# Superexchange as a rigorous lower bound: one C–C π bond and one C–H σ bond of 1,4-cyclohexadiene with its C5–H12 bond stretched to 1.70 Å

1,4-cyclohexadiene (C₆H₈, SMILES C1=CCC=CC1, with its heavy atoms numbered from the left), with its C5–H12 bond stretched from 1.08 to 1.70 Å. Bond lengths in Å: C4–C5 1.32. We keep 4 electrons in 4 atom-centred combinations of RHF/6-31G orbitals, and freeze the other 40. They are 1 = p(C4), 2 = p(C5), 3 = sp(C5→H12), 4 = s(H12). Only the Coulomb integrals (pp|qq) and the larger exchange integrals (pq|pq) are kept, and the mean field of the others is included in h.

H = Σ h_pq E_pq + ½ Σ (pq|rs) (E_pq E_rs − δ_qr E_ps), where E_pq = a†_p↑ a_q↑ + a†_p↓ a_q↓. It is defined by these rounded integrals, in units of 5 millihartree, with h_pq = h_qp and (pq|rs) = (qp|rs) = (rs|pq). Any others are zero.
h11 = −238, h22 = −303, h33 = −332, h44 = −258, h12 = −33, h34 = −36
(11|11) = 122, (11|22) = 67, (11|33) = 62, (11|44) = 39, (22|22) = 123, (22|33) = 114, (22|44) = 57, (33|33) = 141, (33|44) = 73, (44|44) = 136
(23|23) = 10

Proved bounds are rounded outwards, and the gaps between them come from the printed numbers. Means, estimates and other approximate numbers below are rounded one at a time, so a list of them can miss its exact total in the last digit, and one that shows as zero may just be small. The bounds and gains that are used to compare choices come from unrounded coefficients, so a proof with rounded ones can differ from them. Choices that are combined are tuned again together, so their gains do not simply add.

The aim is to bound the lowest energy E of 4 electrons from below, starting from the limit of weak hopping. Write n_p = E_pp, T_pq = E_pq + E_qp and S_p for the spin in orbital p, with numbers in place of subscripts, as in T12.

## Charges, spins and hops

An exchange integral K = (pq|pq) contributes −2K S_p·S_q − ½ K n_p n_q, and also moves a pair between the occupations (n_p, n_q) = (2, 0) and (0, 2) with the amplitude K. Adding K to the energy of each of those two makes that pair hopping a square. Dropping these squares leaves
H ≥ D − 33 T12 − 36 T34 − 20 S2·S3,
where D depends only on the occupations. It is Σ h_pp n_p, plus (pp|pp) for each doubly occupied orbital, plus ((pp|qq) − ½ K) n_p n_q for each p < q, less K where they hold (2, 0) or (0, 2).

Writing the occupations of orbitals 1 to 4 in a row, D is lowest for 1111, where it is −724. If the hops t T_pq between two singly occupied orbitals lead to occupations that are higher by Δ and Δ′, second-order perturbation theory lowers their singlet by J ≈ 2t²/Δ + 2t²/Δ′. That is Anderson's superexchange, which is an estimate and not a bound.

| hop | t | rise in D | estimated J |
| --- | --- | --- | --- |
| T12 | −33 | 55 (to 2011), 56 (to 0211) | 78.49 |
| T34 | −36 | 69 (to 1120), 62 (to 1102) | 79.37 |

## A trial state

H is small enough to diagonalize numerically, so we use the ground state to choose the total spin and up to six ways to pair the spins. Start from a spin state Φ with the occupations 1111, creating the electrons in the order of their orbitals. A bracket [pq] means that the spins of p and q are ↑↓ − ↓↑. Then mix in the hops, with amplitudes that are tuned between 0 and twice the estimate −t/Δ, and rounded:
Φ = 5[12][34] + [13][24]
X = 0.39 E12 + 0.4 E21 + 0.37 E34 + 0.4 E43
ψ = (1 + X + X²/2) Φ
Summing exactly over its determinants gives, for the main couplings and hops,
⟨S1·S2⟩ ≈ −0.57, ⟨S2·S3⟩ ≈ 0.05, ⟨S3·S4⟩ ≈ −0.57
⟨T12⟩ ≈ 1.66, ⟨T34⟩ ≈ 1.64
The hops contribute −113.62 to its energy and the rest of H −696.85, both rounded up, so E ≤ −810.47.

## Completing the square on each hop

When orbitals p and q hold two electrons, T_pq connects only their singlet |s⟩ to |20⟩ and |02⟩, each with the amplitude √2. For any α, α′ > 0 take the vectors x = α|20⟩ + √2 t|s⟩ and y = α′|02⟩ + √2 t|s⟩. The nonnegative operator xx†/α + yy†/α′ is then that part of t T_pq, plus α|20⟩⟨20| + α′|02⟩⟨02| + J|s⟩⟨s|. When they hold one or three electrons, T_pq has the eigenvalues ±1, so t T_pq + |t| ≥ 0. Altogether,
t T_pq ≥ −F(n_p, n_q) − J |s⟩⟨s|, with J = 2t²/α + 2t²/α′,
where F(2, 0) = α, F(0, 2) = α′, F = |t| when n_p + n_q is odd, and F = 0 otherwise. On singly occupied orbitals |s⟩⟨s| = ¼ − S_p·S_q.

A larger α gives a smaller J, but it is taken from the energy of the ionic occupations, which mustn't sink below the rest. So α can be about Δ, less |t| for each other hop that the transfer leaves with an odd number of electrons, plus the spin energy that the transfer destroys. Occupations with two transfers limit the sum of two α, and at a fixed sum, Σ t²/α is least with each α in proportion to |t|. These values were tuned numerically, and each J is rounded up. To allow for rounding, the tuning for a proof keeps 1.5 millihartree to spare on all the occupations but those of Φ.

| hop | Σ of the sizes of the other hops at its ends | α | α′ | J |
| --- | --- | --- | --- | --- |
| T12 | 0 | 90 | 87 | 49.24 |
| T34 | 0 | 98 | 95 | 53.74 |

Now H is at least D − Σ F plus spin terms. These are −J/4 for each hop whose orbitals are both singly occupied, and the Heisenberg model
49.24 S1·S2 − 20 S2·S3 + 53.74 S3·S4

## Bounding the spins

Each S_p·S_q lies between −¾ and ¼, which gives about −82.24. But a spin can't satisfy all its couplings at once, so split the model into clusters and bound each whole. Three spins with the couplings a, b and c have their lowest doublet at −(a + b + c)/4 − ½ √(a² + b² + c² − ab − bc − ca), because adding (a + b + c)/4 leaves an operator whose square is constant on doublets. The formula for three spins also gives the lowest singlet of four spins, with a, b, c = J12 + J34, J13 + J24, J14 + J23 in terms of their couplings. Every level of four spins that isn't a singlet appears among the four states with one spin down.

- 49.24 S1·S2 − 20 S2·S3 + 53.74 S3·S4 has a, b, c = 102.98, 0, −20, so the lowest singlet is near −77.89, the lowest state with one spin down near −31.31 and the state with all spins up near 20.75. It is at least −77.9.

With −J/4 for each hop between lone spins, summed and rounded down, the spin terms in 1111 are at least −77.9 − 25.75 = −103.65.

## Checking the occupations

An empty or doubly occupied orbital has no spin, so it drops out of its clusters, and what is left of each is bounded in the same way, rounding down. What remains is a classical problem: to find the lowest total among the 19 ways to occupy the orbitals. The closest contenders are these.

| occupations | D − D(1111) | Σ F | spin terms, at least | total |
| --- | --- | --- | --- | --- |
| 1111 | 0 | 0 | −103.65 | −103.65 |
| 2011 | 55 | 90 | −53.75 | −88.75 |
| 0202 | 79 | 182 | 0 | −103 |
| 2020 | 85 | 188 | 0 | −103 |

The other 15 have totals of at least −84.75. Hence E ≥ −724 − 103.65 = −827.65.

The lower bound is at most 17.18 below the upper bound. Evaluating each nonnegative part in ψ shows where that slack lies.

| part | slack |
| --- | --- |
| the squares for T12 | 3.56 |
| the squares for T34 | 4.27 |
| the squares for pair hopping | 0.44 |
| the bounds on the spin terms | 0.04 |
| occupations whose total isn't the lowest | 8.85 |
| rounding of the total and of the rows above | 0.02 |

## Letting α depend on the other orbitals

A transfer can cost much less once other electrons have moved, and a single α has to respect the cheapest case. The least rise in D for each of the main hops between lone spins, first from 1111 and then from any occupations with one electron at each of its ends, is: T12, 55 and 16; T34, 62 and 23.

The other orbitals' occupations commute with T_pq, so its squares may depend on them. When they differ from those in 1111, use other values β and β′ in place of α and α′. The singlet then costs 2t²/β + 2t²/β′, and any excess over J, rounded up, becomes F(1, 1).

With everything optimized again and nothing rounded, the bound would be about −827.40 without any β. From there, using β for one hop would gain (computed, not proved): T12, 8.33; T34, 8.39. Doing it for all of these would gain 8.65. A hop can help with others though not alone, so start from all of them, and leave out each in turn, smallest gain first, if nine tenths of that total remains. Do it for T34.

| hop | α | α′ | J | β, β′ and F(1, 1) |
| --- | --- | --- | --- | --- |
| T12 | 89 | 90 | 48.68 | none |
| T34 | 115 | 108 | 46.54 | 90, 83, 13.49 |

The clusters become
- 48.68 S1·S2 − 20 S2·S3 + 46.54 S3·S4 has a, b, c = 95.22, 0, −20, so the lowest singlet is near −72.12, the lowest state with one spin down near −28.94 and the state with all spins up near 18.81. It is at least −72.13.

With −J/4 for each hop between lone spins, summed and rounded down, the spin terms in 1111 are at least −72.13 − 23.81 = −95.94.

| occupations | D − D(1111) | Σ F | spin terms, at least | total |
| --- | --- | --- | --- | --- |
| 1111 | 0 | 0 | −95.94 | −95.94 |
| 2011 | 55 | 102.49 | −46.55 | −94.04 |
| 0211 | 56 | 103.49 | −46.55 | −94.04 |
| 1102 | 62 | 108 | −48.68 | −94.68 |
| 1120 | 69 | 115 | −48.68 | −94.68 |
| 0202 | 79 | 173 | 0 | −94 |
| 2020 | 85 | 179 | 0 | −94 |

The other 12 have totals of at least −65. Hence E ≥ −724 − 95.94 = −819.94.

The lower bound is at most 9.47 below the upper bound. Evaluating each nonnegative part in ψ shows where that slack lies.

| part | slack |
| --- | --- |
| the squares for T12 | 3.39 |
| the squares for T34 | 1.98 |
| the squares for pair hopping | 0.44 |
| the bounds on the spin terms | 0.03 |
| occupations whose total isn't the lowest | 3.63 |

## Result

So −819.94 ≤ E ≤ −810.47 is proved for this Hamiltonian. The window is 9.47 wide (about 47 millihartree). Diagonalizing in floating point gives E ≈ −814.98, which isn't part of the proof.

# The same method for one C–C π bond and one C–H σ bond of 1,4-cyclohexadiene with its C5–H12 bond stretched to 2.45 Å

1,4-cyclohexadiene (C₆H₈, SMILES C1=CCC=CC1, with its heavy atoms numbered from the left), with its C5–H12 bond stretched from 1.08 to 2.45 Å. Bond lengths in Å: C4–C5 1.32. We keep 4 electrons in 4 atom-centred combinations of RHF/6-31G orbitals, and freeze the other 40. They are 1 = p(C4), 2 = p(C5), 3 = sp(C5→H12), 4 = s(H12). Only the Coulomb integrals (pp|qq) and the larger exchange integrals (pq|pq) are kept, and the mean field of the others is included in h.

H = Σ h_pq E_pq + ½ Σ (pq|rs) (E_pq E_rs − δ_qr E_ps), where E_pq = a†_p↑ a_q↑ + a†_p↓ a_q↓. It is defined by these rounded integrals, in units of 5 millihartree, with h_pq = h_qp and (pq|rs) = (qp|rs) = (rs|pq). Any others are zero.
h11 = −231, h22 = −281, h33 = −293, h44 = −218, h12 = −33, h34 = −18
(11|11) = 123, (11|22) = 67, (11|33) = 62, (11|44) = 33, (22|22) = 124, (22|33) = 108, (22|44) = 44, (33|33) = 125, (33|44) = 53, (44|44) = 118
(23|23) = 8

The aim is to bound the lowest energy E of 4 electrons from below, starting from the limit of weak hopping.

## Charges, spins and hops

An exchange integral K = (pq|pq) contributes −2K S_p·S_q − ½ K n_p n_q, and also moves a pair between the occupations (n_p, n_q) = (2, 0) and (0, 2) with the amplitude K. Adding K to the energy of each of those two makes that pair hopping a square. Dropping these squares leaves
H ≥ D − 33 T12 − 18 T34 − 16 S2·S3,
where D depends only on the occupations. It is Σ h_pp n_p, plus (pp|pp) for each doubly occupied orbital, plus ((pp|qq) − ½ K) n_p n_q for each p < q, less K where they hold (2, 0) or (0, 2).

Writing the occupations of orbitals 1 to 4 in a row, D is lowest for 1111, where it is −660.

| hop | t | rise in D | estimated J |
| --- | --- | --- | --- |
| T12 | −33 | 53 (to 2011), 60 (to 0211) | 77.39 |
| T34 | −18 | 86 (to 1120), 51 (to 1102) | 20.24 |

## A trial state

H is small enough to diagonalize numerically, so we use the ground state to choose the total spin and up to six ways to pair the spins. Start from a spin state Φ with the occupations 1111, creating the electrons in the order of their orbitals. A bracket [pq] means that the spins of p and q are ↑↓ − ↓↑. Then mix in the hops, with amplitudes that are tuned between 0 and twice the estimate −t/Δ, and rounded:
Φ = 5[12][34] + [13][24]
X = 0.42 E12 + 0.41 E21 + 0.2 E34 + 0.32 E43
ψ = (1 + X + X²/2) Φ
Summing exactly over its determinants gives, for the main couplings and hops,
⟨S1·S2⟩ ≈ −0.55, ⟨S2·S3⟩ ≈ 0.06, ⟨S3·S4⟩ ≈ −0.64
⟨T12⟩ ≈ 1.73, ⟨T34⟩ ≈ 1.34
The hops contribute −81.31 to its energy and the rest of H −637.32, both rounded up, so E ≤ −718.63.

## Completing the square on each hop

These values were tuned numerically, and each J is rounded up.

| hop | Σ of the sizes of the other hops at its ends | α | α′ | J |
| --- | --- | --- | --- | --- |
| T12 | 0 | 99 | 89 | 46.48 |
| T34 | 0 | 69 | 50 | 22.36 |

Now H is at least D − Σ F plus spin terms. These are −J/4 for each hop whose orbitals are both singly occupied, and the Heisenberg model
46.48 S1·S2 − 16 S2·S3 + 22.36 S3·S4

## Bounding the spins

Each S_p·S_q lies between −¾ and ¼, which gives about −55.63. But a spin can't satisfy all its couplings at once, so split the model into clusters and bound each whole.

- 46.48 S1·S2 − 16 S2·S3 + 22.36 S3·S4 has a, b, c = 68.84, 0, −16, so the lowest singlet is near −52.25, the lowest state with one spin down near −30.36 and the state with all spins up near 13.21. It is at least −52.25.

With −J/4 for each hop between lone spins, summed and rounded down, the spin terms in 1111 are at least −52.25 − 17.21 = −69.46.

## Checking the occupations

What remains is a classical problem: to find the lowest total among the 19 ways to occupy the orbitals. The closest contenders are these.

| occupations | D − D(1111) | Σ F | spin terms, at least | total |
| --- | --- | --- | --- | --- |
| 1111 | 0 | 0 | −69.46 | −69.46 |
| 2011 | 53 | 99 | −22.36 | −68.36 |
| 0202 | 72 | 139 | 0 | −67 |
| 2020 | 100 | 168 | 0 | −68 |

The other 15 have totals of at least −51.36. Hence E ≥ −660 − 69.46 = −729.46.

The lower bound is at most 10.83 below the upper bound.

| part | slack |
| --- | --- |
| the squares for T12 | 1.43 |
| the squares for T34 | 2.85 |
| the squares for pair hopping | 0.23 |
| the bounds on the spin terms | 0.02 |
| occupations whose total isn't the lowest | 6.30 |

## Letting α depend on the other orbitals

The least rise in D for each of the main hops between lone spins, first from 1111 and then from any occupations with one electron at each of its ends, is: T12, 53 and 14; T34, 51 and 12.

The other orbitals' occupations commute with T_pq, so its squares may depend on them. When they differ from those in 1111, use other values β and β′ in place of α and α′.

With everything optimized again and nothing rounded, the bound would be about −728.80 without any β. From there, using β for one hop would gain (computed, not proved): T12, 6.03; T34, 5.66. Doing it for all of these would gain 6.48. A hop can help with others though not alone, so start from all of them, and leave out each in turn, smallest gain first, if nine tenths of that total remains. Do it for T12.

| hop | α | α′ | J | β, β′ and F(1, 1) |
| --- | --- | --- | --- | --- |
| T12 | 96 | 103 | 43.84 | 71, 78, 14.76 |
| T34 | 90 | 55 | 18.99 | none |

The clusters become
- 43.84 S1·S2 − 16 S2·S3 + 18.99 S3·S4 has a, b, c = 62.83, 0, −16, so the lowest singlet is near −47.79, the lowest state with one spin down near −29.23 and the state with all spins up near 11.71. It is at least −47.8.

With −J/4 for each hop between lone spins, summed and rounded down, the spin terms in 1111 are at least −47.8 − 15.71 = −63.51.

| occupations | D − D(1111) | Σ F | spin terms, at least | total |
| --- | --- | --- | --- | --- |
| 1111 | 0 | 0 | −63.51 | −63.51 |
| 1102 | 51 | 69.76 | −43.84 | −62.6 |
| 2011 | 53 | 96 | −19 | −62 |
| 0211 | 60 | 103 | −19 | −62 |
| 0202 | 72 | 133 | 0 | −61 |
| 1120 | 86 | 104.76 | −43.84 | −62.6 |
| 2020 | 100 | 161 | 0 | −61 |

The other 12 have totals of at least −46. Hence E ≥ −660 − 63.51 = −723.51.

The lower bound is at most 4.88 below the upper bound.

| part | slack |
| --- | --- |
| the squares for T12 | 0.69 |
| the squares for T34 | 1.34 |
| the squares for pair hopping | 0.23 |
| the bounds on the spin terms | 0.01 |
| occupations whose total isn't the lowest | 2.60 |
| rounding of the total and of the rows above | 0.01 |

## Result

So −723.51 ≤ E ≤ −718.63 is proved for this Hamiltonian. The window is 4.88 wide (about 24 millihartree). Diagonalizing in floating point gives E ≈ −720.26, which isn't part of the proof.

# The same method for two N–F σ bonds of difluoramine with its F1–N and N–F3 bonds stretched to 2.65 Å

Difluoramine (F₂HN, SMILES FNF, with its heavy atoms numbered from the left), with its F1–N and N–F3 bonds stretched from 1.38 to 2.65 Å. We keep 4 electrons in 4 atom-centred combinations of RHF/cc-pVDZ orbitals, and freeze the other 22. They are 1 = p(F1→N), 2 = p(N→F1), 3 = p(N→F3), 4 = p(F3→N). Only the Coulomb integrals (pp|qq) and the larger exchange integrals (pq|pq) are kept, and the mean field of the others is included in h.

H = Σ h_pq E_pq + ½ Σ (pq|rs) (E_pq E_rs − δ_qr E_ps), where E_pq = a†_p↑ a_q↑ + a†_p↓ a_q↓. It is defined by these rounded integrals, in units of 5 millihartree, with h_pq = h_qp and (pq|rs) = (qp|rs) = (rs|pq). Any others are zero.
h11 = −277, h22 = −303, h33 = −303, h44 = −277, h12 = −7, h13 = 1, h23 = −1, h24 = 1, h34 = −7
(11|11) = 173, (11|22) = 45, (11|33) = 41, (11|44) = 26, (22|22) = 140, (22|33) = 126, (22|44) = 41, (33|33) = 140, (33|44) = 45, (44|44) = 173
(23|23) = 7

The aim is to bound the lowest energy E of 4 electrons from below, starting from the limit of weak hopping.

## Charges, spins and hops

An exchange integral K = (pq|pq) contributes −2K S_p·S_q − ½ K n_p n_q, and also moves a pair between the occupations (n_p, n_q) = (2, 0) and (0, 2) with the amplitude K. Adding K to the energy of each of those two makes that pair hopping a square. Dropping these squares leaves
H ≥ D − 7 T12 + T13 − T23 + T24 − 7 T34 − 14 S2·S3,
where D depends only on the occupations. It is Σ h_pp n_p, plus (pp|pp) for each doubly occupied orbital, plus ((pp|qq) − ½ K) n_p n_q for each p < q, less K where they hold (2, 0) or (0, 2).

Writing the occupations of orbitals 1 to 4 in a row, D is lowest for 1111, where it is −839.5.

| hop | t | rise in D | estimated J |
| --- | --- | --- | --- |
| T12 | −7 | 57.5 (to 2011), 165.5 (to 0211) | 2.30 |
| T13 | 1 | 61.5 (to 2101), 169.5 (to 0121) | 0.04 |
| T23 | −1 | 10.5 (to 1201), 10.5 (to 1021) | 0.38 |
| T24 | 1 | 169.5 (to 1210), 61.5 (to 1012) | 0.04 |
| T34 | −7 | 165.5 (to 1120), 57.5 (to 1102) | 2.30 |

## A trial state

H is small enough to diagonalize numerically, so we use the ground state to choose the total spin and up to six ways to pair the spins. Start from a spin state Φ with the occupations 1111, creating the electrons in the order of their orbitals. A bracket [pq] means that the spins of p and q are ↑↓ − ↓↑. Then mix in the hops, with amplitudes that are tuned between 0 and twice the estimate −t/Δ, and rounded:
Φ = 10[12][34] + 7[13][24]
X = 0.11 E12 + 0.04 E21 − 0.01 E13 − 0.01 E31 + 0.03 E23 + 0.03 E32 − 0.01 E24 − 0.01 E42 + 0.04 E34 + 0.11 E43
ψ = (1 + X + X²/2) Φ
Summing exactly over its determinants gives, for the main couplings and hops,
⟨S1·S2⟩ ≈ −0.58, ⟨S2·S3⟩ ≈ 0.23, ⟨S3·S4⟩ ≈ −0.58
⟨T12⟩ ≈ 0.48, ⟨T34⟩ ≈ 0.48
The hops contribute −6.89 to its energy and the rest of H −839.56, both rounded up, so E ≤ −846.45.

## Completing the square on each hop

These values were tuned numerically, and each J is rounded up.

| hop | Σ of the sizes of the other hops at its ends | α | α′ | J |
| --- | --- | --- | --- | --- |
| T12 | 3 | 59 | 95 | 2.7 |
| T13 | 15 | 35 | 107 | 0.08 |
| T23 | 16 | 2.1 | 2.1 | 1.91 |
| T24 | 15 | 107 | 35 | 0.08 |
| T34 | 3 | 95 | 59 | 2.7 |

Now H is at least D − Σ F plus spin terms. These are −J/4 for each hop whose orbitals are both singly occupied, and the Heisenberg model
2.7 S1·S2 + 0.08 S1·S3 − 12.09 S2·S3 + 0.08 S2·S4 + 2.7 S3·S4

## Bounding the spins

Each S_p·S_q lies between −¾ and ¼, which gives about −7.19. But a spin can't satisfy all its couplings at once, so split the model into clusters and bound each whole.

- 2.7 S1·S2 + 0.08 S1·S3 − 12.09 S2·S3 + 0.08 S2·S4 + 2.7 S3·S4 has a, b, c = 5.4, 0.16, −12.09, so the lowest singlet is near −6.14, the lowest state with one spin down near −4.41 and the state with all spins up near −1.63. It is at least −6.15.

With −J/4 for each hop between lone spins, summed and rounded down, the spin terms in 1111 are at least −6.15 − 1.87 = −8.02.

## Checking the occupations

What remains is a classical problem: to find the lowest total among the 19 ways to occupy the orbitals. The closest contenders are these.

| occupations | D − D(1111) | Σ F | spin terms, at least | total |
| --- | --- | --- | --- | --- |
| 1111 | 0 | 0 | −8.02 | −8.02 |
| 1201 and one more with the same numbers | 10.5 | 18.1 | 0 | −7.6 |
| 2011 and one more with the same numbers | 57.5 | 62 | −2.71 | −7.21 |
| 2020 and one more with the same numbers | 149.5 | 156.1 | 0 | −6.6 |
| 2002 | 181.5 | 188 | 0 | −6.5 |
| 0220 | 397.5 | 404 | 0 | −6.5 |

The other 10 have totals of at least 11.42. Hence E ≥ −839.5 − 8.02 = −847.52.

The lower bound is at most 1.07 below the upper bound.

| part | slack |
| --- | --- |
| the squares for T12 | 0.21 |
| the squares for T34 | 0.21 |
| the squares for the weaker hops | 0.21 |
| the squares for pair hopping | 0.00 |
| the bounds on the spin terms | 0.04 |
| occupations whose total isn't the lowest | 0.41 |
| rounding of the total and of the rows above | −0.01 |

## Letting α depend on the other orbitals

The least rise in D for each of the main hops between lone spins, first from 1111 and then from any occupations with one electron at each of its ends, is: T12, 57.5 and −16; T13, 61.5 and −4; T23, 10.5 and 2.5; T24, 61.5 and −4; T34, 57.5 and −16.

The other orbitals' occupations commute with T_pq, so its squares may depend on them. When they differ from those in 1111, use other values β and β′ in place of α and α′.

With everything optimized again and nothing rounded, the bound would be about −847.44 without any β. From there, using β for one hop would gain (computed, not proved): T12, 0.55; T13, 0.03; T23, 0.04; T24, 0.03; T34, 0.55. Doing it for all of these would gain 0.75. A hop can help with others though not alone, so start from all of them, and leave out each in turn, smallest gain first, if nine tenths of that total remains. Do it for T12 and T34.

| hop | α | α′ | J | β, β′ and F(1, 1) |
| --- | --- | --- | --- | --- |
| T12 | 58 | 166 | 2.29 | 54, 100, 0.51 |
| T13 | 40 | 101 | 0.07 | none |
| T23 | 1.4 | 1.4 | 2.86 | none |
| T24 | 101 | 40 | 0.07 | none |
| T34 | 166 | 58 | 2.29 | 100, 54, 0.51 |

The clusters become
- 2.29 S1·S2 + 0.07 S1·S3 − 11.14 S2·S3 + 0.07 S2·S4 + 2.29 S3·S4 has a, b, c = 4.58, 0.14, −11.14, so the lowest singlet is near −5.41, the lowest state with one spin down near −3.96 and the state with all spins up near −1.61. It is at least −5.42.

With −J/4 for each hop between lone spins, summed and rounded down, the spin terms in 1111 are at least −5.42 − 1.9 = −7.32.

| occupations | D − D(1111) | Σ F | spin terms, at least | total |
| --- | --- | --- | --- | --- |
| 1111 | 0 | 0 | −7.32 | −7.32 |
| 1201 and one more with the same numbers | 10.5 | 17.4 | 0 | −6.9 |
| 2011 and one more with the same numbers | 57.5 | 61.51 | −2.3 | −6.31 |
| 2020 and one more with the same numbers | 149.5 | 155.4 | 0 | −5.9 |
| 1120 and one more with the same numbers | 165.5 | 169.51 | −2.3 | −6.31 |
| 2002 | 181.5 | 188 | 0 | −6.5 |
| 0220 | 397.5 | 402 | 0 | −4.5 |

The other 8 have totals of at least 6.42. Hence E ≥ −839.5 − 7.32 = −846.82.

The lower bound is at most 0.37 below the upper bound.

| part | slack |
| --- | --- |
| the squares for T12 | 0.03 |
| the squares for T34 | 0.03 |
| the squares for the weaker hops | 0.21 |
| the squares for pair hopping | 0.00 |
| the bounds on the spin terms | 0.02 |
| occupations whose total isn't the lowest | 0.06 |
| rounding of the total and of the rows above | 0.02 |

## Result

So −846.82 ≤ E ≤ −846.45 is proved for this Hamiltonian. The window is 0.37 wide (about 1.9 millihartree). Diagonalizing in floating point gives E ≈ −846.49, which isn't part of the proof.